A moment hierarchy for Mn₂₄ as a fullerene cage of 12 pentagons and 2 hexagons

All 24 sites are Mn²⁺ (s = 5/2). H = Σ J Sᵢ·Sⱼ over 36 bonds (model values, cm⁻¹):
J = 2 on the path 1–2–…–24, 1–5, 1–8, 2–11, 3–13, 4–15, 6–16, 7–18, 9–19, 10–21, 12–22, 14–23, 17–24, 20–24
It has 4.7×10¹⁸ states and 24 site symmetries. Enclose its ground-state energy E₀.

Bounds are rounded outwards (lower ones down, upper ones up). Gaps and percentages come from the printed bounds.

Luttinger–Tisza. As a matrix, J + diag(μ) ⪰ 0 for μ = 4.9 on {1,2,8,9,10,11,14,15,16,17,23,24} and 4.45 on {3…7,12,13,18…22}. Then H + ½Σ μSᵢ² is a sum of squares, and E₀ ≥ −½Σ μ s(s+1) = −½(12×4.9×8.75 + 12×4.45×8.75) ≥ −490.88. With s² instead, unentangled states have ⟨H⟩ ≥ −350.63.

Or split H into solvable pieces and their symmetry images, and add up the minima. S(A) sums the spins on the sites A:
  S₁·S(2,5,8) ≥ −(5/2)×(15/2 + 1) = −21.25 [12 images]
  S₃·S(2,4,13) ≥ −(5/2)×(15/2 + 1) = −21.25 [12 images]
Pairs in several pieces get their full J: 2×1 = 2 on 1–2, 1–5, 3–4 (and pairs equivalent by symmetry). So E₀ ≥ −12×21.25 − 12×21.25 = −510. Luttinger–Tisza's optimum would make S₁·S(2,5,8) ≈ −21.44, below its minimum.

Matrix-product states of spin 0 keeping 10, 30, 100 and 300 multiplets (190 s) certify E₀ ≤ −363.37, −384.10, −392.97 and −396.10. From below, minimize ⟨H⟩ over moments that obey ⟨O†O⟩ ≥ 0 for O in a growing span of operators, and two commutator conditions that any ground state meets. Quadratics are Sᵢ·Sⱼ, Sᵢ×Sⱼ and the symmetric traceless tensors SᵢᵃSⱼᵇ (also with i = j). Gaps are relative to the best trial energy, −396.10:
  the identity and the 24 spins, which is Luttinger–Tisza with the best μ (19 moments, <0.1 s): E₀ ≥ −490.80, gap 24%
  + quadratics on the 36 bonds (175 moments, 0.1 s): E₀ ≥ −412.85, gap 4.2%
  + quadratics on 108 pairs within distance 2 (779 moments, 1 s): E₀ ≥ −411.07, gap 3.8%
  + quadratics on all 276 pairs (1740 moments, 13 s): E₀ ≥ −406.56, gap 2.6%
  + ⟨[H, Sᵢ·Sⱼ×Sₖ]⟩ = 0 (1740 moments, 17 s): E₀ ≥ −406.00, gap 2.5%
  + ⟨[O†, [H, O]]⟩ ≥ 0 (1740 moments, 45 s): E₀ ≥ −404.63, gap 2.2%
  + Sᵢ(Sⱼ·Sₖ) and Sᵢ·Sⱼ×Sₖ on connected sites (3821 moments, 100 s): E₀ ≥ −401.00, gap 1.2%
So −16.709 ≤ E₀/24 ≤ −16.504. Entanglement gains at least −350.63 + 396.1 = 45.47 cm⁻¹, and the enclosure's width, 4.9, is 11% of that.

The quadratics gain 84.24 in reaching −406.56. That bound falls to −416.24 (11% of the gain lost) without Sᵢ·Sⱼ, falls to −472.54 (78% of the gain lost) without Sᵢ×Sⱼ and falls to −406.66 (under 1% of the gain lost) without the tensors.

Uncertified mean ⟨Sᵢ·Sⱼ⟩ in the last relaxation (trial state in brackets), for 138 of the 276 pairs:
  distance 1: −6.44 (−6.33) on 12 pairs like 1–2, −4.51 (−4.50) on 12 pairs like 1–5, −5.76 (−5.68) on 12 pairs like 3–4
  distance 2: 1.60 (1.57) on 24 pairs like 1–3, 1.19 (1.16) on 24 pairs like 1–4, 5.64 (5.61) on 12 pairs like 1–9, 3.34 (3.29) on 12 pairs like 3–5
  distance 3: −5.19 (−5.14) on 6 pairs like 1–10
  distance 4: −0.09 (−0.16) on 12 pairs like 1–14
  distance 5: −0.21 (−0.23) on 12 pairs like 1–23
The pieces' gap of 29% arises as the trial state's unrounded correlations give S₁·S(2,5,8) ≈ −17.2 against −21.25 and S₃·S(2,4,13) ≈ −15.9 against −21.25.

With ⟨H⟩ at most the trial energy, quadratics and commutators certify that in any ground state ⟨Sᵢ·Sⱼ⟩, averaged over the 12 pairs like 1–5, is in [−6.16, −2.96], out of [−8.75, 6.25]. Likewise S(S+1) ≤ 39, so the total spin is at most 5.